Zero-range trimers of two neutrons in a spin singlet and a ¹²Be core

Two neutrons in a spin singlet and a ¹²Be core are at rest in the continuum, with orbital angular momentum L = 0. Units are MeV and fm, with ħ²/2m = 20.74 and 1.74. The n–¹²Be and n–n pairs have zero-range s-wave forces, which act only while the third particle's wave number q is below Λ = 10. The scattering length is a₁ = −3, −10, −40, ∞, 50, 15 or 6 for the first, with a₂ = −18.7. Enclose the trimers' energies E = −B.

Bounds and ranges are rounded outwards (lower ends down, upper ends up), with λ and each entry of Schur's maximum rounded up. Percentage excesses come from the printed bounds.

Counting levels. Below the dimer threshold, the number of levels under −B equals the number of eigenvalues above 1 of the Skorniakov–Ter-Martirosian kernel K(q, q′) on 0 < q < Λ (Birman–Schwinger). With k = ħ²/2m, a pair ij and its spectator l have kinetic energy κp² + νq², where κ = kᵢ + kⱼ and ν = kₗ + kᵢkⱼ/κ, and d(q) is the pair's inverse scattering amplitude. Passing a particle k from a pair κ to a pair κ′ contributes w/(π sin φ) times the Legendre function Q₀(z) = artanh(1/z), where sin φ = k/√(κκ′) and w counts the exchanges:
n–¹²Be has κ = 22.48 and ν ≈ 22.35, so d₁(q) = √(0.9940q² + 0.04448B) − 1/a₁;
n–n has κ = 41.48 and ν = 12.11, so d₂(q) = √(0.2919q² + 0.02411B) − 1/a₂;
w = 1 and sin φ ≈ 0.07740 give K₁₁ ≈ 4.112 Q₀[(22.48q² + 22.48q′² + B)/(3.48qq′)]/√(d₁(q) d₁(q′));
w = √2 and sin φ ≈ 0.6792 give K₁₂ ≈ 0.6628 Q₀[(41.48q² + 22.48q′² + B)/(41.48qq′)]/√(d₁(q) d₂(q′)).
K is symmetric, and its other blocks vanish. These decimals are rounded, and everything is calculated from the unrounded κ, ν and sin φ.

Scale invariance. At B = 1/a = 0 and without the cut-off, each block multiplies q^(is − 1/2) by 2w sinh(φs)/[s sin 2φ cosh(πs/2)], with q measured in units of √κ. At s = 0 these form the matrix [1.0040, 2.1182; 2.1182, 0], whose top eigenvalue is at most λ = 2.679. It falls to 1 at s₀ ∈ [1.10437, 1.10438], so when every a is infinite there is an Efimov tower, with energy ratios tending to exp(2π/s₀) ≈ 295.7. Since Q₀ is positive and falls as B grows, Schur's test rules out levels below −B if d(q) ≥ λq√(ν/κ) for all q < Λ. Take a₁ = −40. The worst q is Λ, so B ≤ max of κ(λΛ√(ν/κ) + 1/a)² − νΛ², that is of 13773 and 7417.

Sharper tests. A trace of K² or K⁴ below 1 also excludes levels. For two-sided bounds, K is interpolated at n Gauss points on each of about 6 panels (more at shallower depths). Analyticity bounds the error in the Hilbert–Schmidt norm by a δ ∝ 3⁻ⁿ, and no eigenvalue moves by more. For the lowest level:
test | B ≥ | B ≤ | its excess over the best lower bound | time
Schur's test | – | 13773 | 12003% | <0.01 s
tr K² < 1 | – | 204 | 79% | 0.06 s
tr K⁴ < 1 | – | 130 | 14% | 0.06 s
n = 7, δ ≈ 0.063 | 61 | 155 | 36% | 0.1 s
n = 10, δ ≈ 0.0023 | 112 | 116 | 1.9% | 0.1 s
n = 14, δ ≈ 2.9×10⁻⁵ | 113.77 | 113.82 | 0.021% | 0.1 s
n = 19, δ ≈ 1.2×10⁻⁷ | 113.7958 | 113.7963 | 0.00044% | 0.2 s
At that level K's largest eigenvalues in size are about 1.000, −0.622, 0.185, −0.123 and 0.037; all but the 1 are slack in the traces. The leading eigenvector is 62% n–¹²Be and 38% n–n. As the depth below threshold shrinks, the three highest eigenvalues rise (uncertified; the trace runs over all, unrounded):
depth | first | second | third | tr K²
10000 | 0.0451 | 0.00022 | 1.6×10⁻⁶ | 0.002828
1000 | 0.3936 | 0.0237 | 0.00183 | 0.2145
100 | 1.034 | 0.1997 | 0.0410 | 1.544
10 | 1.525 | 0.5108 | 0.1648 | 3.647
1 | 1.812 | 0.8183 | 0.3424 | 5.697
0.01 | 1.995 | 1.143 | 0.6230 | 8.054
0.0001 | 2.006 | 1.176 | 0.6726 | 8.387

The spectrum, with n = 19 (14 for the last column) and up to five levels. Depths are measured from the threshold.
a₁ | threshold B | depths of the levels | any other is shallower than
−3 | 0 | [96.75, 96.76] | 2×10⁻⁶
−10 | 0 | [109.4, 109.5]; [0.006433, 0.006436] | 2×10⁻⁶
−40 | 0 | [113.7, 113.8]; [0.1654, 0.1655] | 2×10⁻⁶
∞ | 0 | [115.2, 115.3]; [0.2448, 0.2449] | 2×10⁻⁶
50 | 0.008992 | [116.4, 116.5]; [0.3089, 0.3090]; [5.354×10⁻⁶, 5.360×10⁻⁶] | 2×10⁻⁶
15 | 0.09991 | [119.0, 119.1]; [0.4237, 0.4238] | 1×10⁻⁵
6 | 0.6244 | [124.6, 124.7]; [0.5233, 0.5234] | 6×10⁻⁵
At a₁ = −3, −10 and −40 the trimer is Borromean, as no pair binds.